The head of the 3 ← 0 band of ¹¹⁴Cd¹²⁷I

For the ²Σ⁺ state of ¹¹⁴Cd¹²⁷I, with electron spin ignored, let ρ = r/(2.707 Å) > 0 be the scaled bond length and z = 1 − 1/ρ. At rotational quantum number J, in cm⁻¹,

H_J = 0.03832(−d²/dρ² + J(J + 1)/ρ²) + V, V = 190400z² − 291000z³ − 148000z⁴ − 3081000z⁵ + 19000000z⁶.

The constant B = 0.03832 belongs to the reduced mass 60.026 u. V was fitted to CCSD(T)/def2-TZVPP energies from 2.53 to 3.08 Å (rms error 0.5 cm⁻¹ about its unrounded minimum) and made to keep a single well outside that range; the rounded numbers define H_J.

Its eigenvalues are E(v, J), v = 0, 1, …. The R branch has lines R(J) = E(3, J + 1) − E(0, J). Find a J at which they stop rising and turn back, and prove it. All claims are about this model, not about experiment.

Bounds, including derived ones, are rounded outwards (lower ones down, upper ones up). Widths come from the rounded bounds, not all of which are printed.

An uncertified grid solution has rotational constants B₀ = 0.0382542 and B₃ = 0.0378492. With m = J + 1 the lines are then near 506.42 + 0.0761034m − 0.000405m², highest at J ≈ 93.0. The centrifugal term −4Dm³, with D = 0.03832²/190400 = 7.71×10⁻⁹, moves this to 92.0, and the grid's own lines peak at J = 92. A proof needs opposite signs for

R(92) − R(91) = E(3, 93) − E(3, 92) − E(0, 92) + E(0, 91),
R(93) − R(92) = E(3, 94) − E(3, 93) − E(0, 93) + E(0, 92).

Upper bounds alone decide neither. Sharp lower bounds up to v = 3 need a rough one on v = 4. Sturm's theorem gives V ≥ 130900z² on z < 1. This Kratzer potential has the exact levels 130900·(1 − g/n²), with g = 130900/0.03832 = 3415970.77 and n = v + ½ + √(g + (J + ½)²). Hence E(4, 91) ≥ 952.8 (n = 1854.998047), E(4, 92) ≥ 959.7 (n = 1855.047763), E(4, 93) ≥ 966.8 (n = 1855.098018) and E(4, 94) ≥ 973.9 (n = 1855.148811).

At J = 93, the 4 functions ρ^(2202.6 + k) exp(−2190ρ), k = 0, 1, 2, 3, have Ritz values θ = 419.11479, 587.82785, 755.53155, 922.24237, rounded up. The residuals (H − θᵢ)φᵢ of the Ritz vectors have the Gram matrix

G ≈ [0.4738843, −3.455337, 0.4746631, 0.2937313; −3.455337, 25.49035, −6.682159, 2.763720; 0.4746631, −6.682159, 64.77667, −15.57133; 0.2937313, 2.763720, −15.57133, 129.8993].

The distances to 966.8 are d = 547.6852, 378.9722, 211.2685, 44.55763. Lehmann's lower bounds are the eigenvalues of the matrix form of Temple's formula,

θᵢδᵢⱼ − Gᵢⱼ/√(dᵢdⱼ) ≈ [419.11392, 0.00758, −0.00140, −0.00188; 0.00758, 587.76059, 0.02362, −0.02127; −0.00140, 0.02362, 755.22494, 0.16049; −0.00188, −0.02127, 0.16049, 919.32706],

namely E(0, 93) ≥ 419.11391, E(1, 93) ≥ 587.76058, E(2, 93) ≥ 755.22478 and E(3, 93) ≥ 919.32721.

The table's first two rows take their upper bounds from ρ^2202.6 to ρ^2205.6, times exp(−2190ρ), and each later row adds one power at either end. Widths of enclosures are relative to 2B = 0.07664, the spacing of lines near the band's origin. Bounds that are not printed are kept to 7 decimals. Lehmann's times leave out optimizing the Kratzer potential and the exponents.

lower bounds | width of E(0, 93) | width of E(3, 93) | R(92) − R(91) | R(93) − R(92) | time
Kratzer | 18800% | 125000% | [−111, 111] | [−111, 111] | 300 ms
Lehmann, 4 functions | 1.1% | 3800% | [−3.0, 3.0] | [−3.0, 3.0] | 30 ms
Lehmann, 6 functions | 0.0047% | 3730% | [−2.9, 2.9] | [−2.9, 2.9] | 30 ms
Lehmann, 8 functions | 0.00013% | 7.1% | [−0.006, 0.006] | [−0.007, 0.005] | 30 ms
Lehmann, 10 functions | 0.00013% | 0.11% | [−0.00003, 0.00015] | [−0.00088, −0.00069] | 40 ms
Lehmann, 12 functions | 0.00013% | 0.0081% | [0.000053, 0.000067] | [−0.000785, −0.000771] | 50 ms
Lehmann, 14 functions | 0.00013% | 0.00013% | [0.0000600, 0.0000605] | [−0.0007781, −0.0007776] | 60 ms

Both signs are first decided with 12 functions. The last row gives

J | E(0, J) | E(3, J + 1) | R(J)
91 | [405.0090213, 405.0090214] | [914.9701059, 914.9701061] | [509.9610845, 509.9610848]
92 | [412.0236943, 412.0236944] | [921.9848392, 921.9848393] | [509.9611448, 509.9611450]
93 | [419.1140803, 419.1140804] | [929.0744473, 929.0744475] | [509.9603669, 509.9603672]

So the R branch of ¹¹⁴Cd¹²⁷I turns back at J = 92, about 3.54 cm⁻¹ above the band's origin. The rigid estimate 93.0 is 1 line too late, and the corrected one, 92.0, names the right line.

Gaps and ratios use the printed bounds unless stated. Intermediate decimals and uncertified values are each rounded from full precision, but the formula for the lines and both estimates of J use the printed constants.